Josephson array at offset charge 1/2 on the two-leg ladder: moment bootstrap

On the infinite two-leg ladder, each site has a phase θ and an integer charge n = −i∂/∂θ. A site has 2 leg bonds and 1 rung bond. With ν = n − 1/2 and θ_ij = θ_i − θ_j,
H = ½ Σ ν_i² + (1/6) Σ_⟨ij⟩ ν_i ν_j − ¼ Σ_leg cos θ_ij − (1/8) Σ_rung cos θ_ij.
Bound the ground-state energy per site, e.

Bounds and proved ranges are rounded outwards (lower ends down, upper ends up). Gaps come from the rounded bounds.

A first lower bound is an uncertainty relation. Let C + iS = ¼ Σ_leg exp i(θ − θ_j) + (1/8) exp i(θ − θ_rung) around a site, so that C² + S² ≤ 25/64. For A = ν − iS, A†A ≥ 0 reads ν² ≥ C − S². Using 2ν_i ν_j ≥ −ν_i² − ν_j², a site's energy is at least ¼ν² − ½C ≥ ¼C² − ¼C − 25/256, so e ≥ −41/256. Using instead ν² ≥ 1/4 and C ≤ 5/8 gives −1/4.

Trial states give the upper bounds 0.0206 from a mean-field product with ⟨n⟩ = 0.50 and |⟨exp iθ⟩| = 0.65; −0.00002 from a product of clusters of 4 sites; 0.0027, −0.0112, −0.0147 and −0.0156 from matrix-product states of bond dimension 2, 4, 8 and 12.

The bootstrap works with the moments of a large periodic lattice's ground state, which stays a ground state when averaged over the space group, complex conjugation, the global phase and (θ, ν) → (−θ, −ν). Let 1 be a neighbour of site 0 across a leg bond and 2 be a neighbour across a rung bond, and average over the choices. Products are Weyl-ordered. Then
e = ½⟨ν²⟩ + (1/6)⟨ν₀ν₁⟩ + (1/12)⟨ν₀ν₂⟩ − ¼⟨cos(θ₀ − θ₁)⟩ − (1/16)⟨cos(θ₀ − θ₂)⟩.
Minimizing this under constraints that the ground state obeys gives a lower bound. For any operators O, the matrix ⟨O†O′⟩ is positive (positivity), and ⟨[H, O]⟩ = 0 (stationarity). As no O can lower the energy, the matrix G(O, O′) = ½⟨O†[H, O′] + O′†[H, O]⟩ is positive too (stability). For example,
G(ν, ν) = ¼⟨cos(θ₀ − θ₁)⟩ + (1/16)⟨cos(θ₀ − θ₂)⟩
G(exp(iθ), exp(iθ)) = 1/2

The first rung is positivity for the operators 1, ν₀, and ν_j and exp ±iθ_0j for the 3 neighbours j of site 0. Later rungs add stationarity and stability, which grow with the moments in use, and these groups of operators (not counting any that the first rung has):
phases (28 operators): exp iθ within seven steps
far (48 operators): ν and exp iθ_ij on bonds with an end within three steps
two-step (14 operators): exp iθ_ik for two-step paths ijk that contain site 0
doubles (24 operators): exp 2iθ_ij on bonds at site 0, and exp ±i(θ_ji + θ_jk) for paths ijk that contain site 0
kicks (20 operators): exp iθ_i times 1, ν_i, ν_j or exp iθ_ij on the same bonds
currents (12 operators): ν_i exp ±iθ_ij there
integers: ⟨O†N(N − 1)O′⟩ is positive for phase factors O, as N = n₀ or n₀ + n_j is a whole number
Each dual certificate is checked in interval arithmetic. Its residual is controlled by a priori bounds from ⟨ν²⟩ ≤ 2.1, which holds because e is at most the energy of n = 0.

Each row keeps the earlier constraints. Where there was a choice, the first column shows the gap that each candidate would leave, and the best was taken. Gaps to −0.0156 are relative to the best trial state's gain over the state n = 0, which is 3/16 + 0.0156 = 0.2031.
gap if added | added | moments | largest matrix | e ≥ | gap | seconds (other candidates excluded)
– | first rung | 13 | 11 | −0.1050 | 44% | 0.02
phases 44%, far 38%, two-step 37%, doubles 31%, kicks 28%, currents 29%, integers 39%, stationarity 44%, stability 44% | kicks | 40 | 20 | −0.0733 | 28% | 0.02
phases 25%, far 26%, two-step 27%, doubles 28%, currents 28%, integers 24%, stationarity 28%, stability 27% | integers | 71 | 20 | −0.0634 | 24% | 0.04
phases 19%, far 18%, two-step 21%, doubles 23%, currents 22%, stationarity 23%, stability 23% | far | 132 | 59 | −0.0529 | 18% | 0.08
phases 17%, two-step 18%, doubles 18%, currents 14%, stationarity 18%, stability 18% | currents | 152 | 71 | −0.0450 | 14% | 0.1
phases 14%, two-step 13%, doubles 13%, stationarity 14%, stability 14% | doubles | 292 | 95 | −0.0414 | 13% | 0.2
phases 12%, two-step 12%, stationarity 12%, stability 13% | two-step | 430 | 109 | −0.0391 | 12% | 0.3
phases 12%, stationarity 11%, stability 12% | stationarity | 430 | 109 | −0.0388 | 11% | 0.3
phases 11%, stability 11% | stability | 889 | 109 | −0.0385 | 11% | 2
– | phases | 1261 | 109 | −0.0385 | 11% | 3
The last rung has 108 stationarity equations. Its gap is 19% without integers, 15% without currents, 13% without far, 13% without doubles, 12% without two-step, 12% without stationarity and still 11% without any one of stability, phases or kicks.

Some optimal moments of the first and last rungs follow. They are uncertified, and quantities at an optimum use their unrounded values. Extremizing a moment on the last rung, with the energy held below the best trial state's, proves a range for it. A dash marks a first-rung moment that isn't in e.
moment | first rung | last rung | proved range
⟨ν²⟩ | 0.14 | 0.30 | 0.25 to 0.42
⟨cos(θ₀ − θ₁)⟩ | 0.53 | 0.51 | 0.32 to 0.59
⟨cos(θ₀ − θ₂)⟩ | 0.51 | 0.46 | −0.02 to 0.58
⟨ν₀ν₁⟩ | −0.05 | −0.14 | −0.25 to −0.01
⟨cos(2θ₀ − 2θ₁)⟩ | – | 0.05 | −0.07 to 0.20
In all, −0.0385 ≤ e ≤ −0.0156.

With kicks, integers, far, currents and doubles added, at other Josephson couplings:
factor | e ≥ | trial state's e | ⟨ν²⟩
1/4 | 0.0521 | 0.0584 | 0.249 to 0.276
1/2 | 0.026 | 0.046 | 0.249 to 0.340
2 | −0.213 | −0.188 | 0.27 to 0.61
4 | −0.629 | −0.608 | 0.44 to 0.87